Local energies of the spin-1 XYZ chain with a field along z

Each site n ∈ ℤ has a spin Sₙ of length 1 (ħ = 1), and

H = Σₙ [SˣₙSˣₙ₊₁ + 0.5 SʸₙSʸₙ₊₁ + 0.4 SᶻₙSᶻₙ₊₁ − 1.5 Sᶻₙ].

Bound the ground-state energy per site, e, by Barta's inequality with Jastrow functions.

Bounds are rounded outwards (lower ones down, upper ones and ⟨H⟩ up), but a fraction's decimal after ≈ is rounded to the nearest. Gaps come from the printed bounds.

Turning S₁, S₃, … by π about z leaves no positive off-diagonal element. The ground state is then nonnegative, so for any ψ > 0, e is an average of the local energy Hψ/ψ per site over configurations, and at least its minimum. For spins of length s and z component m, put ψ = φ Π √binomial(2s, s + m). A step from m to m ± 1 then contributes s ∓ m in place of a square root. In patterns, +, 0 and − are m = 1, 0 and −1.

For φ = 1 the local energy is −1.6 on the repeated pattern +, −1 on 0, 1.4 on −, −1.75 on +0, −1.9 on +−, −1.8 on ++− and −1.825 on +0+−, and a search of all patterns finds nothing lower than −1.9.

For φ = Πₙ u^(Sᶻₙ) v^((Sᶻₙ)²), lowering Sᶻₙ and lowering Sᶻₙ₊₁ multiplies φ by u⁻² v^(−2Sᶻₙ − 2Sᶻₙ₊₁ + 2); lowering Sᶻₙ and raising Sᶻₙ₊₁, by v^(−2Sᶻₙ + 2Sᶻₙ₊₁ + 2) (with the values before the move).

pattern | local energy | at u = 9/5, v = 8/7
+ | −1.1 − 0.5u⁻²v⁻² | −1.2182
0 | −0.125(u⁻²v² + u²v²) − 0.75v² | −1.5590
− | 1.9 − 0.5u²v⁻² | 0.6597
+0 | −1.5 − 0.25u⁻² | −1.5772
+− | −0.4 − 1.5v⁻² | −1.5484
+00 | −1 − (1/6)u⁻² − (1/24)(u⁻²v² + u²v²) − 0.25v² | −1.5711
+000 | −0.75 − 0.125u⁻² − 0.0625(u⁻²v² + u²v²) − 0.375v² | −1.5681

Each piece of the local energy depends on at most two consecutive spins, so a configuration is a path through overlapping words, and the lowest is a cycle. The table shows a few, including the lowest from a search of them all, the pattern +0, so e ≥ −511/324 ≈ −1.5772.

For φ = Πₙ u^(Sᶻₙ) v^((Sᶻₙ)²) w^(SᶻₙSᶻₙ₊₁), lowering Sᶻₙ and lowering Sᶻₙ₊₁ multiplies φ by u⁻² v^(−2Sᶻₙ − 2Sᶻₙ₊₁ + 2) w^(−Sᶻₙ₋₁ − Sᶻₙ − Sᶻₙ₊₁ − Sᶻₙ₊₂ + 1); lowering Sᶻₙ and raising Sᶻₙ₊₁, by v^(−2Sᶻₙ + 2Sᶻₙ₊₁ + 2) w^(−Sᶻₙ₋₁ + Sᶻₙ − Sᶻₙ₊₁ + Sᶻₙ₊₂ − 1).

pattern | local energy | at u = 25/13, v = 25/24, w = 20/23
+ | −1.1 − 0.5u⁻²v⁻²w⁻³ | −1.2895
0 | −0.125(u⁻²v²w + u²v²w) − 0.75v²w⁻¹ | −1.4039
− | 1.9 − 0.5u²v⁻²w⁻³ | −0.6918
+0 | −0.75 − 0.25u⁻²w⁻¹ − 0.75w | −1.4799
++− | −19/30 − (1/6)u⁻²v⁻²w − v⁻²w | −1.4708
+00 | −1 − (1/6)u⁻² − (1/24)(u⁻²v²w⁻¹ + u²v²w³) − 0.25v²w⁻¹ | −1.4810
++00 | −0.65 − 0.125(u⁻²v⁻²w⁻¹ + u⁻²w⁻¹) − 0.03125(u⁻²v²w⁻¹ + u²v²w³) − 0.375w⁻¹ − 0.1875v²w⁻¹ | −1.48291

With words of four spins, the search finds no cycle below the pattern ++00, so e ≥ −1.4830.

A matrix-product state of bond dimension 32 gives e ≤ −1.42539. Each row below optimizes one factor for every product of z components of its type. The factors printed above were simplified, so a row of the same type can do better. A gap is the distance to −1.42539 as a fraction of |e| ≈ 1.42539.

products | factors | e ≥ | gap | some lowest patterns | ⟨H⟩ in ψ | time
one site | 2 | −1.571 | 10% | 0, +0, +− | −1.388 | 0.03 s
pairs, distance ≤ 1 | 3 | −1.480 | 3.8% | +0, ++−, +00 | −1.4173 | 0.02 s
pairs, distance ≤ 2 | 4 | −1.472 | 3.3% | −, +0, ++00 | −1.41979 | 0.02 s
pairs, distance ≤ 3 | 5 | −1.472 | 3.3% | −, +0, ++− | −1.4197 | 0.08 s
pairs, distance ≤ 4 | 6 | −1.466 | 2.8% | +0, ++00, ++0+0 | not computed | 0.8 s
degree ≤ 4, distance ≤ 2 | 14 | −1.444 | 1.3% | 0, +0, 0− | −1.4240 | 0.1 s
degree ≤ 4, distance ≤ 3 | 27 | −1.4324 | 0.49% | 0, +−0−, +−−− | −1.42528 | 1 s

So local energies and that state give −1.4324 ≤ e ≤ −1.42539. The lower bound comes from the optimized factors of the row “degree ≤ 4, distance ≤ 3”, by a separate certificate that is not printed. For comparison, locally translation-invariant density matrices on four spins give e ≥ −1.4318 (0.08 s). Altogether, with those density matrices, −1.4318 ≤ e ≤ −1.42539.